The magnetization curve of a spin-½ Heisenberg strip with three sites, two triangles and four squares per cell

Each cell n ∈ ℤ has spins aₙ, bₙ and cₙ of length ½ (ħ = 1), and

H = H₀ − h Sᶻ_total, with H₀ = Σₙ [aₙ·bₙ + 2 (aₙ·cₙ + aₙ·bₙ₊₁ + bₙ·cₙ + cₙ·aₙ₊₂) + bₙ·bₙ₊₁ + cₙ·aₙ₊₁].

Bound M, the ground state's Sᶻ per cell, for h ≥ 0.

Bounds on energies, M and h are rounded outwards (lower ones down, upper ones up). Widths come from the printed bounds.

Let e(h) be the ground-state energy per cell. At h = 4, the translates of

K = 1.8 a₂·b₂ − 0.8 a₃·b₃ + 2 a₂·c₂ + 2 a₂·b₃ + 2 b₂·c₂ + b₂·b₃ + 0.5 c₁·a₂ + 0.5 c₂·a₃ + 2 c₁·a₃ − 2.4 aᶻ₂ − 1.6 aᶻ₃ − 1.6 bᶻ₂ − 2.4 bᶻ₃ − 2.2 cᶻ₁ − 1.8 cᶻ₂

add up to H. The lowest sectors of K begin at −4.737 for total Sᶻ = 0 (20 states), −5.102 for 1 (15), −5.078 for 2 (6) and −3.25 for 3 (1). So e(4) ≥ −5.102.

Below, L ≤ e comes in the same way from clusters of up to ten spins, with the best added operator that cancels between translates. These are separate certificates, which are not printed, and L(4) = −4.455 improves on the bound from K. A matrix-product state with ⟨H₀⟩ ≤ ε and magnetization m (both rounded safely) gives e ≤ U = ε − hm, rounded up. Reversing all spins shows that M ≥ 0 for h > 0. A ground state at h is a trial state at h′, so (h′ − h)M ≤ U(h) − L(h′), and the best h′ on each side gives the last column. A cluster certificate proves M = 1.5 for h > 6.323.

h | ε | m | U | L | proved M
0 | −2.9465 | 0 | −2.9465 | −3.18 | within ±0.25
0.5 | −2.928 | 0.0708 | −2.9634 | −3.192 | 0 to 0.32
1 | −2.8645 | 0.155 | −3.0195 | −3.232 | 0 to 0.41
1.5 | −2.7461 | 0.2493 | −3.12 | −3.311 | 0 to 0.50
2 | −2.5228 | 0.3754 | −3.2736 | −3.434 | 0.05 to 0.59
2.5 | −2.2573 | 0.5 | −3.5073 | −3.621 | 0.19 to 0.64
3 | −2.2573 | 0.5 | −3.7573 | −3.863 | 0.32 to 0.70
3.5 | −2.2573 | 0.5 | −4.0073 | −4.144 | 0.38 to 0.82
4 | −1.4 | 0.7269 | −4.3076 | −4.455 | 0.45 to 0.96
4.5 | −0.8116 | 0.8657 | −4.7072 | −4.818 | 0.56 to 1.05
5 | −0.1946 | 0.9956 | −5.1726 | −5.261 | 0.71 to 1.17
5.5 | 0.5088 | 1.1296 | −5.704 | −5.756 | 0.88 to 1.29
6 | 1.3006 | 1.2671 | −6.302 | −6.346 | 1.09 to 1.40
6.5 | 2.75 | 1.5 | −7 | −7 | 1.5

The trial states stay at m ≈ 1/2 (1/3 of saturation) from h = 2.5 to 3.5, but with U − L up to 0.1367 there, M is held only loosely. The trial state at h = 2.5 has, averaged over n, ⟨aᶻₙ⟩ = −0.193, ⟨bᶻₙ⟩ = 0.321, ⟨cᶻₙ⟩ = 0.372, ⟨aₙ·bₙ⟩ = −0.090, ⟨aₙ·cₙ⟩ = −0.285, ⟨aₙ·bₙ₊₁⟩ = −0.516, ⟨bₙ·cₙ⟩ = 0.076, ⟨bₙ·bₙ₊₁⟩ = 0.101, ⟨cₙ·aₙ₊₁⟩ = −0.154 and ⟨cₙ·aₙ₊₂⟩ = −0.332.

At h = 3, the rows 2 and 4 give (−3.434 + 3.7573)/1 ≤ M ≤ (−3.7573 + 4.455)/1. That interval depends on the cluster (a run of sites in the order a₁, b₁, c₁, a₂, …) as follows. The row c₁…b₃ beats the −5.102 of K on the same cluster, because K has only simple weights and no other added operator.

best of up to three clusters of each length, by the sum of both L | L(2) | L(4) | M(3) | width, as a part of saturation | time
c₁…b₃ | −4.521 | −5.02 | 0 to 1.27 | 85% | 0.1 s
a₁…a₃ | −3.733 | −4.575 | 0.02 to 0.82 | 53% | 0.2 s
a₁…b₃ | −3.69 | −4.549 | 0.06 to 0.80 | 49% | 0.3 s
c₁…b₄ | −3.54 | −4.522 | 0.21 to 0.77 | 37% | 1 s
first table (up to 10 spins) | −3.434 | −4.455 | 0.32 to 0.70 | 25% | 11 s

The rounded table can't prove an exactly flat plateau, but it limits how wide one can be. A state of magnetization M has ⟨H₀⟩ ≥ L + hM for every row of the first table. To be a ground state it must lie at or below every trial energy, which is possible only between the fields listed here for chosen values of M.

M | ⟨H₀⟩ ≥ | lowest h | highest h
0 | −3.18 | 0 | (−2.7461 + 3.18)/0.2493 ≤ 1.75
1/2 | −2.363 | (−2.363 + 2.7461)/(0.5 − 0.2493) ≥ 1.52 | (−0.8116 + 2.363)/(0.8657 − 0.5) ≤ 4.25
1 | −0.256 | (−0.256 + 1.4)/(1 − 0.7269) ≥ 4.18 | (1.3006 + 0.256)/(1.2671 − 1) ≤ 5.83